Sums of squares for the gap of a qubit chain with a matrix-product ground state

On an infinite chain with the states |0⟩, |1⟩, Ω has amplitudes ⋯A(s₁)A(s₂)⋯, where
A(0) = [[2,2], [3,1]]
A(1) = [[2,−1], [2,1]]
In H = Σhᵢ, each h projects 3 adjacent sites on the kernel of their density matrix in Ω. Bound the bulk gap Δ.

All bounds are rounded outwards (lower ones down, upper ones up). The percentage width comes from the printed bounds.

The entries of A(s₁)A(s₂)A(s₃) give the 3-site states that occur in Ω:
(1,1): 38|000⟩ + 32|001⟩ + 16|010⟩ + 16|011⟩ + 11|100⟩ + 8|101⟩ − 5|110⟩ − 2|111⟩
(1,2): 26|000⟩ − 4|001⟩ + 16|010⟩ − 8|011⟩ + 5|100⟩ + 2|101⟩ + |110⟩ − 5|111⟩
(2,1): 39|000⟩ + 32|001⟩ + 10|010⟩ + 12|011⟩ + 29|100⟩ + 24|101⟩ + 9|110⟩ + 10|111⟩
(2,2): 25|000⟩ − 2|001⟩ + 14|010⟩ − 10|011⟩ + 19|100⟩ − 2|101⟩ + 11|110⟩ − 7|111⟩
They span 4 of 8 dimensions. Products of length 2 span all 2×2 matrices and 3 sites have exactly 4 zero-energy states. So on any longer stretch those differ only by their end indices, and Ω is the infinite chain's only one. The range of h is the orthogonal complement, spanned by these vectors:
|001⟩ − |011⟩ − |100⟩ + |110⟩
4|000⟩ − 2|001⟩ − 4|010⟩ + 2|011⟩ − |100⟩ − 4|101⟩ + |110⟩ + 4|111⟩
2|000⟩ − |001⟩ − 5|010⟩ + |011⟩ − |100⟩ + 3|101⟩ + |110⟩ − 6|111⟩
3|001⟩ − 4|010⟩ − 7|011⟩ + 3|100⟩ + |101⟩ − 7|110⟩ − 2|111⟩

The transfer map E(X) = ΣA(s)XA(s)ᵀ is [[8,2,2,5], [10,4,4,1], [10,4,4,1], [13,5,5,2]] on X₁₁,X₁₂,X₂₁,X₂₂. From (x + 1)x²(x − 19) = 0 its top eigenvalue is λ = 19, with left eigenvector L = [[3,1], [1,1]] and right R = [[59,61], [61,81]]. The next in modulus is −1, so the correlation length is 0.340.

One site has density matrix [[3065,1152], [1152,545]]/3610. A single mode Σₓe^(ikx)(Oₓ − ⟨O⟩)Ω is orthogonal to Ω, so Δ is at most its energy f/S, where f and S are the Fourier sums over all x of ⟨O₀†HOₓ⟩ and of the connected Cₓ = ⟨O₀†Oₓ⟩. Cₓ and S come from unrounded values. Leaving out each O that repeats a bound:
O | ⟨O⟩ | C₀, C₁, C₂ | f | k | S | Δ ≤
|0⟩⟨0| | 613/722 | 0.128, −0.0109, 0.00913 | 0.1960 + 0.04137 cos k + 0.01406 cos 2k | π | 0.1692 | 0.997
|0⟩⟨1| | 0.319 | 0.0491, 0.0218, 0.00260 | 0.09715 + 0.08233 cos k + 0.005457 cos 2k | π | 0.01102 | 1.85
|1⟩⟨0| | 0.319 | 0.747, 0.0218, 0.00260 | 0.91477 + 0.24334 cos k + 0.000065883 cos 2k | π | 0.70908 | 0.947
Optimizing a plane wave of one tensor B that replaces the A's on 1, 2, 3, 4, 5, 6 sites (4, 8, 16, 32, 64, 128 parameters, 0.09 s) gives Δ ≤ 0.894875, 0.894875, 0.894875, 0.894875, 0.894875, 0.894875 at k = π.

A short certificate, checked exactly, is M = 0.5{h₁,h₂} + 0.5{h₂,h₃} + {h₁,h₃} + 0.03h₁ + 0.05h₂ + 0.03h₃ ≥ 0, with h² = h. The anticommutators have total weight 1 at each distance up to 2, as in H², and farther terms commute and have products ≥ 0. So the translates of M add up to at most H² − 0.89H, and Δ ≥ 0.89.

Lower bounds. Let εₘ be the least nonzero level of m consecutive terms with open ends. Terms more than 2 apart commute, so their products are ≥ 0, and ‖h‖ ≤ 1. Squaring the block and adding its translates, as Knabe did, then gives Δ ≥ (mεₘ − 2²)/(m − 2). Gosset and Mozgunov's weights j(m + 1 − j) on the terms give (16/13)(ε₇ − 31/48) at m = 7. More flexibly, a semidefinite program makes Σᵢⱼhᵢhⱼ/(m − |i − j|) − γΣhᵢ/m + Y⊗1 − 1⊗Y ≥ 0 on the block, where Y acts on the excited states of m − 1 terms, within each class of strings that they connect. Over all translates Y cancels and only distant products are missing, so H² ≥ γH and Δ ≥ γ.
m | largest matrix | εₘ ≥ | Knabe | Gosset–Mozgunov | unknowns in Y | γ | seconds
3 | 32 | 0.9238 | none | none | 78 | 0.894874 | 0.02
4 | 64 | 0.9138 | none | none | – | not run | <0.01
5 | 128 | 0.9082 | 0.180 | none | – | not run | <0.01
6 | 256 | 0.9047 | 0.357 | 0.148 | – | not run | 0.03
7 | 512 | 0.9025 | 0.4635 | 0.315 | – | not run | 0.2

What mattered at m = 3. Each version of that inequality is limited by a worst block state (uncertified), whose products at distance 0, 1, … add up to about the best γ, in units of its energy. With Y = 0 it has 25, 50, 25% of its energy on successive terms, whereas Y forces equal shares.
version | products by distance | γ
Y = 0 | 1.000, −0.114, 0.0001 | 0.8858
full | 1.000, −0.105, 0.0001 | 0.894874

So 0.894874 ≤ Δ ≤ 0.894875, a width of under 0.001% of the upper bound. A ring of 14 sites has gap 0.894874 (uncertified).